Young-diagram inequalities for an SU(3) strip with three sites, one square and four hexagons per cell

For each n ∈ ℤ, the sites aₙ, bₙ and cₙ have three states (colours), P swaps two sites, and

H = Σₙ [P(aₙ, bₙ) + P(aₙ, cₙ) + P(cₙ, aₙ₊₂) + 2 P(bₙ, bₙ₊₁) + P(cₙ, cₙ₊₁)].

Bound the ground-state energy per cell, e, in exact rationals.

Bounds are rounded outwards (lower ones down, upper ones up), but values after ≈ are rounded to the nearest. The gap and percentages come from the printed bounds.

Averaged over n, let x = ⟨P(aₙ, bₙ)⟩, y = ⟨P(aₙ, cₙ) + P(cₙ, aₙ₊₂)⟩/2, z = ⟨P(bₙ, bₙ₊₁)⟩ and u = ⟨P(cₙ, cₙ₊₁)⟩, so that e = x + 2y + 2z + u. A block here is two groups of sites, with one coupling inside each and one between them. The sum P(A) of all swaps in a group equals Σ(column − row) over the boxes of its Young diagram, which has at most three rows and is written by row lengths. The swaps across are P(A; B) = P(A ∪ B) − P(A) − P(B), and α⊗β → γ gives the diagrams of A, B and A ∪ B. A block's lowest level, averaged over its images under the lattice's symmetries, is a linear inequality on the means, and a linear program combines these.

Single bonds give x ≥ −1, y ≥ −1, z ≥ −1 and u ≥ −1, so e ≥ −1 − 2 − 2 − 1 = −6. Such blocks of three gain nothing in x, y, z and u alone.

Blocks of four sites:
- P(b₁, a₂, b₃; b₂) is least for [21]⊗[1] → [211], at −2 − 0 = −2, so x + 2z ≥ −2 (the last optimum had −3).
- P(c₁, c₃; c₂, a₃) is least for [11]⊗[2] → [211], at −2 + 1 − 1 = −2, tied with [2]⊗[11] → [211] and [2]⊗[2] → [22], so y + u ≥ −1 (was −2).
Then e = (x + 2z) + y + (y + u) ≥ −2 − 1 − 1 = −4. An optimal point is x = 0, y = −1, z = −1, u = 0. Such blocks of five or six gain nothing in x, y, z and u alone.

Bring in the uncoupled p = ⟨P(cₙ, cₙ₊₂)⟩, which must cancel in the end:
- P(a₁, c₂, a₃, c₃; c₁) is least for [22]⊗[1] → [221], at −2 − 0 = −2, tied with [31]⊗[1] → [311], so 2y + u + p ≥ −2.
- 2P(c₁, c₃; a₃) − P(c₁, c₃) is least for [11]⊗[1] → [111], at 2(−3 + 1) − (−1) = −3, tied with [2]⊗[1] → [21], so 4y − p ≥ −3.
Then e = (x + 2z) + (4/5)(y + u) + (1/5)(2y + u + p) + (1/5)(4y − p) ≥ −2 − 4/5 − 2/5 − 3/5 = −19/5 = −3.8. An optimal point is x = 0, y = −4/5, z = −1, u = −1/5, p = −1/5.

All two-group blocks of up to six among nine consecutive sites (ordered a₁, b₁, c₁, a₂, …), with 18 unknowns, stay at −19/5. The uncoupled p was picked with hindsight, by trying subsets of the means in this program's certificate.

From above, take products of antisymmetrized blocks. A swap is −1 inside one, and between blocks its mean is the chance of equal colours. Periods of 1, 2, 3 and 4 cells were searched.
- Single sites, repeated every two cells: give colour 1 to a₁, a₂, colour 2 to b₁, c₁ and colour 3 to b₂, c₂. Then x = 0, y = 0, z = 0 and u = 0, so e ≤ 0.
- Pairs, repeated every three cells: antisymmetrize c₁a₃ in colours {1, 2}, a₂c₂ in colours {1, 2} and b₂b₃ in colours {2, 3}; give colour 1 to b₁ and colour 3 to a₁, c₃. Then x = (0 + 2×1/4)/3 = 1/6, y = (4×0 − 2×1)/6 = −1/3, z = (2×0 − 1)/3 = −1/3 and u = (1/2 + 2×0)/3 = 1/6, so e ≤ −1.
- Up to three sites, repeated every three cells: antisymmetrize a₁c₁a₃ in a singlet, b₁b₂b₃ in a singlet and a₂c₂c₃ in a singlet. Then x = 1/3, y = (−3×1 + 3×1/3)/6 = −1/3, z = (−2×1 + 1/3)/3 = −5/9 and u = (2×1/3 − 1)/3 = −1/9, so e ≤ −14/9 ≈ −1.5556.

Numerically, weighted clusters of 9 sites certify e ≥ −3.505 (0.8 s for the best cluster tried), and a matrix-product state of bond dimension 32 certifies e ≤ −2.483 (4 s). The gap between the rational bounds −19/5 and −14/9 is 2.24, about 50% of the best upper bound's depth below the infinite-temperature energy of 2.

The matrix-product state has x = −0.186, y = −0.469, z = −0.586, u = −0.187 and p = 0.280 (uncertified).

With coupling J on the x, y and u bonds, e = Jx + 2Jy + 2z + Ju. Keep to coupled pairs. Other blocks then matter too:
- P(c₁, b₃, c₃; a₃) is least for [21]⊗[1] → [211], at −2 − 0 = −2, so x + 2y ≥ −2.

J | optimal x, y, z, u | e ≥
0 to 2 | 0, −1, −1, 0 | −2 − 2J
2 to 8 | −1, −1/2, −1/2, −1/2 | −1 − (5/2)J